Anticommutation bounds for the Γ model on a 12-site fragment of the honeycomb lattice

With Pauli matrices X, Y, Z on 12 sites, H is the sum of
−YᵢZⱼ − ZᵢYⱼ on i–j = 2–5, 4–6, 7–10
−XᵢZⱼ − ZᵢXⱼ on i–j = 2–3, 4–5, 7–8, 9–10
−XᵢYⱼ − YᵢXⱼ on i–j = 1–2, 5–7, 6–9, 8–11, 10–12
Bound its lowest eigenvalue E₀.

Bounds, including those on the stars' eigenvalues, are rounded outwards (lower ones down, upper ones up). Percentages come from the printed bounds.

The 24 terms alone give E₀ ≥ −24×1 = −24. If strings P anticommute in pairs, (Σ cP)² = Σ c². Split H into such groups, and add up their minima:
  −Y₂Z₅ − Z₄X₅ − Y₅X₇ ≥ −√3
  −Z₂Y₅ − X₄Z₅ − X₅Y₇ ≥ −√3
  −Y₄Z₆ − Y₆X₉ ≥ −√2
  −Z₄Y₆ − X₆Y₉ ≥ −√2
  −Y₇Z₁₀ − Z₉X₁₀ − Y₁₀X₁₂ ≥ −√3
  −Z₇Y₁₀ − X₉Z₁₀ − X₁₀Y₁₂ ≥ −√3
  −X₂Z₃ − X₁Y₂ ≥ −√2
  −Z₂X₃ − Y₁X₂ ≥ −√2
  −X₇Z₈ − X₈Y₁₁ ≥ −√2
  −Z₇X₈ − Y₈X₁₁ ≥ −√2
So E₀ ≥ −4×√3 − 6×√2 ≥ −15.414.

Halving some terms between two groups does better:
  −0.5Y₂Z₅ − Z₂X₃ − Y₁X₂ ≥ −1.5
  −0.5Y₂Z₅ − Z₄X₅ − Y₅X₇ ≥ −1.5
  −0.5Z₂Y₅ − X₂Z₃ − X₁Y₂ ≥ −1.5
  −0.5Z₂Y₅ − X₄Z₅ − X₅Y₇ ≥ −1.5
  −Y₄Z₆ − Y₆X₉ ≥ −√2
  −Z₄Y₆ − X₆Y₉ ≥ −√2
  −Y₇Z₁₀ − Z₉X₁₀ − Y₁₀X₁₂ ≥ −√3
  −Z₇Y₁₀ − X₉Z₁₀ − X₁₀Y₁₂ ≥ −√3
  −X₇Z₈ − X₈Y₁₁ ≥ −√2
  −Z₇X₈ − Y₈X₁₁ ≥ −√2
So E₀ ≥ −4×1.5 − 4×√2 − 2×√3 ≥ −15.121.

Or split H into stars, each with half of each of one site's bonds. Their lowest eigenvalues are at least −1 for {1,3,11,12}, −1.708 for {2,5,7,10} and −1.367 for {4,6,8,9}, so E₀ ≥ −16.3.

From above, take a stabilizer state with Z₄Y₆ = X₂Z₃ = Z₂X₃ = X₅Y₇ = Y₅X₇ = Y₆X₉ = X₈Y₁₁ = Y₈X₁₁ = X₁₀Y₁₂ = Y₁₀X₁₂ = +1. The other 14 terms average 0, as each anticommutes with one of these (Y₂Z₅ with X₂Z₃, Z₂Y₅ with X₂Z₃, Y₄Z₆ with Y₆X₉, Y₇Z₁₀ with Y₅X₇, Z₇Y₁₀ with X₅Y₇, X₄Z₅ with Z₄Y₆, Z₄X₅ with Y₅X₇, X₇Z₈ with X₅Y₇, …). So E₀ ≤ −10×1 = −10.

A Lanczos vector on 4096 states certifies E₀ ≤ −13.84096. Relative to that upper bound, the groups are 9.2% off, the stars 18% and the stabilizer state 28%. A moment bound minimizes ⟨H⟩ requiring only ⟨O†O⟩ ≥ 0, for O in the span of 1 and:
  the 36 single Paulis (198 moments after symmetry): no gain over −24
  the 24 terms, knowing only which anticommute (Lovász): E₀ ≥ −15.077, 8.9% off
  the terms, with their true products (252 moments): E₀ ≥ −15.077, 8.9% off
  + all strings on a site or bond (1248 moments, 0.7 s): E₀ ≥ −14.239, 2.9% off
  + products of touching terms (2301 moments, 4 s): E₀ ≥ −14.022, 1.3% off

Uncertified means of each type of term:
term | Lovász | last relaxation | a ground state
YZ | 0.517 | 0.445 | 0.424
ZY | 0.517 | 0.510 | 0.496
XZ | 0.653 | 0.536 | 0.515
ZX | 0.653 | 0.548 | 0.531
XY | 0.675 | 0.667 | 0.673
YX | 0.675 | 0.697 | 0.705